One electron on the bare nuclei of C₃H₄F₂ (SMILES C=CC(F)F)

The 9 nuclei of C₃H₄F₂ are fixed by this idealized Z-matrix, in bohr and degrees:
C1
C2 C1 2.55
C3 C2 2.8 C1 126
F4 C3 2.55 C2 112 C1 5
F5 C3 2.55 C2 110 C1 125
H6 C1 2.05 C2 121 C3 0
H7 C1 2.05 C2 121 C3 180
H8 C2 2.05 C1 119 H6 180
H9 C3 2.05 C2 111 C1 −115
One nonrelativistic electron in ℝ³ has H = −½Δ − Σ Zᵢ/rᵢ in atomic units. We enclose the deepest levels of this ion, C₃H₄F₂³⁹⁺.

Bounds are rounded outwards (lower ones down, upper ones up). Percentages come from the printed numbers.

Near a nucleus Z, the other 8 attract by Φ + U₁ + U₂ + …, where the multipole Uₗ has the angular mean square (Mₗrˡ)²/(2l+1), so M₁ is the field. Its 1s level should be near e = −Z²/2 − Φ. Distances are shown rounded, but all sums use them unrounded.
C1: Φ = 6/2.55 + 6/4.77 + 9/5.27 + 9/6.51 + 2×1/2.05 + 1/3.97 + 1/6.05 ≈ 8.095, so e ≈ −26.095. The fields, 0.92 from C2, 0.32 from F4, 0.26 from C3, 0.24 from H6 and 4 more, combine to M₁ = 1.43; M₂ = 0.465 and M₃ = 0.207.
C2: Φ = 6/2.55 + 6/2.8 + 9/4.44 + 9/4.38 + 2×1/4.01 + 1/2.05 + 1/4.02 ≈ 9.812, so e ≈ −27.812. The fields, 0.92 from C1, 0.77 from C3, 0.47 from F5, 0.46 from F4 and 4 more, combine to M₁ = 1.15; M₂ = 0.545 and M₃ = 0.246.
C3: Φ = 6/4.77 + 6/2.8 + 2×9/2.55 + 1/5.28 + 1/6.62 + 1/4.11 + 1/2.05 ≈ 11.532, so e ≈ −29.532. The fields, 1.4 from F4, 1.4 from F5, 0.77 from C2, 0.26 from C1 and 4 more, combine to M₁ = 1.13; M₂ = 0.407 and M₃ = 0.449.
F4: Φ = 6/5.27 + 6/4.44 + 6/2.55 + 9/4.12 + 1/4.73 + 1/7.31 + 1/6.26 + 1/3.72 ≈ 7.804, so e ≈ −48.304. The fields, 0.92 from C3, 0.53 from F5, 0.30 from C2, 0.22 from C1 and 4 more, combine to M₁ = 1.82; M₂ = 0.467 and M₃ = 0.148.
F5: Φ = 6/6.51 + 6/4.38 + 6/2.55 + 9/4.12 + 1/7.16 + 1/8.15 + 1/4.97 + 1/3.74 ≈ 7.556, so e ≈ −48.056. The fields, 0.92 from C3, 0.53 from F4, 0.31 from C2, 0.14 from C1 and 4 more, combine to M₁ = 1.85; M₂ = 0.487 and M₃ = 0.150.

Cutting space into disjoint balls and their exterior, with Neumann conditions, lowers every level. For a nucleus alone in a ball of radius d, the slopes of hydrogen's regular s and p solutions at Zd give floors, in units of Z²: F (d = 1.1) has its first two levels above −0.501×81 and −0.142×81; C (d = 0.8) has its first two levels above −0.509×36 and −0.193×36; H (d = 0.6) has no level under −2.557. In C3's ball the others attract by at most Σ Z/(distance − 0.8) ≈ 6/3.97 + 6/2 + 2×9/1.75 + 1/4.48 + 1/5.82 + 1/3.31 + 1/1.25, which rounds up to 16.3. The exterior's potential is harmonic, so it is lowest on some ball's surface. For each ball, here are that attraction, the floors under its first two levels, and the floor under the potential on its surface.
ball | others | first | second | surface
C1 | 10.7 | −29.1 | −17.7 | −18.2
C2 | 13.2 | −31.6 | −20.2 | −20.7
C3 | 16.3 | −34.7 | −23.3 | −23.8
F4 | 11.4 | −52.0 | −23.0 | −19.6
F5 | 11.0 | −51.6 | −22.6 | −19.2
H9 (the worst H) | 13.3 | −15.9 | – | −15.0
So at most 5 levels lie under ρ = −23.8, set by C3's surface, and the ground energy is at least −52, against −800 for the united atom.

With that count, Temple's lower bound lies about σ²/(−23.8 − e) under the energy of a trial function with variance σ². A plain 1s has σ² ≈ M₁²/Z² + 9M₂²/2Z⁴ + 45M₃²/Z⁶. The factor 1 + Σ Uₗ(1/(lZ²) + r/((l+1)Z)), over l ≤ L, cancels those multipoles and gains about 9M₁²/4Z⁴ + 15M₂²/2Z⁶ + 525M₃²/8Z⁸.
C1: σ² ≈ 1.43²/36 + 0.465²/288 + 0.207²/1037 ≈ 0.058, and with every remainder bounded it is at most 0.058, costing 0.058/2.30 = 0.025. Polarizing gains 0.0036 + 3.5×10⁻⁵ + 1.7×10⁻⁶, and leaves σ² ≤ 0.0013, 0.00020, 0.00014 for L = 1, 2, 3.
C2: σ² ≈ 1.15²/36 + 0.545²/288 + 0.246²/1037 ≈ 0.038, and with every remainder bounded it is at most 0.039, costing 0.039/4.01 = 0.0097. Polarizing gains 0.0023 + 4.8×10⁻⁵ + 2.4×10⁻⁶, and leaves σ² ≤ 0.0013, 0.00014, 5.9×10⁻⁵ for L = 1, 2, 3.
C3: σ² ≈ 1.13²/36 + 0.407²/288 + 0.449²/1037 ≈ 0.036, and with every remainder bounded it is at most 0.037, costing 0.037/5.73 = 0.0065. Polarizing gains 0.0022 + 2.7×10⁻⁵ + 7.9×10⁻⁶, and leaves σ² ≤ 0.00081, 0.00032, 7.6×10⁻⁵ for L = 1, 2, 3.
F4: σ² ≈ 1.82²/81 + 0.467²/1458 + 0.148²/11810 ≈ 0.041, and with every remainder bounded it is at most 0.041, costing 0.041/24.5 = 0.0017. Polarizing gains 0.0011 + 3.1×10⁻⁶ + 3.3×10⁻⁸, and leaves σ² ≤ 0.00021, 1.3×10⁻⁵, 9.8×10⁻⁶ for L = 1, 2, 3.
F5: σ² ≈ 1.85²/81 + 0.487²/1458 + 0.150²/11810 ≈ 0.042, and with every remainder bounded it is at most 0.043, costing 0.043/24.3 = 0.0018. Polarizing gains 0.0012 + 3.3×10⁻⁶ + 3.4×10⁻⁸, and leaves σ² ≤ 0.00023, 1.4×10⁻⁵, 1.1×10⁻⁵ for L = 1, 2, 3.

Lehmann's method treats the 5 functions together: if (H−λ)(H−ρ) is negative on the span of m of them, m levels lie between λ and ρ. Terms between sites are bounded by Cauchy–Schwarz. This and Ritz's upper bounds take 0.5 s of interval arithmetic. The table has each level's enclosure without polarization, its widths before rounding as L grows, and the best enclosure.
level | near | L=0 | widths at L=1, 2, 3 | best | width/Φ
1 | F4 | [−48.3053, −48.3035] | 9×10⁻⁶, 5×10⁻⁷, 3×10⁻⁷ | [−48.3047380, −48.3047376] | 5×10⁻⁶%
2 | F5 | [−48.0577, −48.0558] | 9×10⁻⁶, 5×10⁻⁷, 4×10⁻⁷ | [−48.0570736, −48.0570731] | 7×10⁻⁶%
3 | C3 | [−29.5382, −29.5318] | 0.0001, 6×10⁻⁵, 1×10⁻⁵ | [−29.53405, −29.53403] | 0.0002%
4 | C2 | [−27.8213, −27.8116] | 0.0003, 3×10⁻⁵, 1×10⁻⁵ | [−27.81406, −27.81404] | 0.0002%
5 | C1 | [−26.121, −26.095] | 0.0006, 8×10⁻⁵, 5×10⁻⁵ | [−26.09868, −26.09862] | 0.0007%

The F levels spread over at least 0.247, from F4 up to F5. The C levels spread over at least 3.43, from C3 up to C1. To more digits C1's e is in [−26.0950066, −26.0950065], so level 5 lies between 0.00361 and 0.00368 below it. The balls' −52 was 7.6% too low.